Two electrons in an oblate quantum dot

Two electrons in a trap with frequencies 1, 1 and 1.2 have the relative Hamiltonian H = p² + ¼[x² + y² + 1.44z²] + λ/r on ℝ³, in oscillator units, with λ = 6. E₁ ≤ E₂ ≤ … are its triplet levels that are odd in z, with angular momentum 0 about that axis.

Bounds, including ρ, are rounded outwards (lower ones down, upper ones up). Gaps come from the printed numbers.

At λ = 0, the levels 1.2(i + ½) + (j + 1), with i odd and j = 0, 2, …, begin with 2.8 at (1, 0), 4.8 at (1, 2), 5.2 at (3, 0), 6.8 at (1, 4), 7.2 at (3, 2), 7.6 at (5, 0) and 8.8 at (1, 6). The tangent 6/r ≥ 9/2.62 − 3r²/2.62³ takes 0.6672 off each squared trap frequency, leaving modes 0.8791 and 0.5769. So E₁ ≥ 5.330 from 3.4351 + 1.5 × 0.8791 + 1 × 0.5769 and E₂ ≥ 6.484 from 3.4351 + 1.5 × 0.8791 + 3 × 0.5769.

Trial functions are rᵏ Y(l, m = 0) exp(−0.275r²), with θ the angle from the z axis and |l| ≤ k ≤ D. H sends rᵏ to [l(l + 1) − k(k + 1)]rᵏ⁻² + λrᵏ⁻¹ + (1.1k + 1.65)rᵏ + (−0.0525 + 0.11 cos²θ)rᵏ⁺², and between l = 1, 3 and 5, cos²θ has diagonal 3/5, 23/45, 59/117 and couplings √(12/175) and √(400/6237).

Levels rise with λ, and if Eₙ₊₁ ≥ ρ, a state with mean η < ρ and variance σ² proves Eₙ ≥ η − σ²/(ρ − η). So start from E₇ ≥ 8.8, and raise λ while the Ritz value of E₆ (D = 28) stays under that.
λ | Ritz values just below η | η − σ²/(ρ − η) | from here on
2.8 | 5.91, 6.46, 7.77, 8.19 | 8.7325 − (6.4×10⁻²⁶)/(8.8 − 8.7325) | E₆ ≥ 8.732
4.3 | 4.94, 6.47, 7.10, 8.26 | 8.6936 − (4.3×10⁻²⁵)/(8.732 − 8.6936) | E₅ ≥ 8.693
5.5 | 5.47, 6.89, 7.59 | 8.6311 − (1.6×10⁻²⁴)/(8.693 − 8.6311) | E₄ ≥ 8.631

At λ = 6, take ρ = 8.631. On the lowest three Ritz vectors, each negative eigenvalue μ of H − ρ against (H − ρ)² gives one of Lehmann's lower bounds ρ + 1/μ, from E₃ down. E₁'s gap is relative to its Coulomb shift 2.88.
D | functions | E₃ | E₂ | E₁ | σ² for E₁ | gap | time
4 | 6 | [7.69, 7.83] | [7.041, 7.121] | [5.6766, 5.6779] | 0.0033 | 0.045% | 7 ms
6 | 12 | [7.7926, 7.7954] | [7.0653, 7.0684] | [5.676936, 5.676953] | 4.6×10⁻⁵ | 0.00059% | 9 ms
8 | 20 | [7.794904, 7.794935] | [7.067089, 7.067141] | [5.67694386, 5.67694401] | 4.1×10⁻⁷ | 5.2×10⁻⁶% | 10 ms
12 | 42 | [7.794931519, 7.794931521] | [7.067127472, 7.067127477] | [5.676943948, 5.676943949] | 1.5×10⁻¹¹ | 3.5×10⁻⁸% | 30 ms
For E₁ alone, ρ = 6.484 would have served too. E₁'s trial state has weights 0.9746, 0.0251, 0.0002 in l = 1, 3, 5, and under 0.0001 in each other l.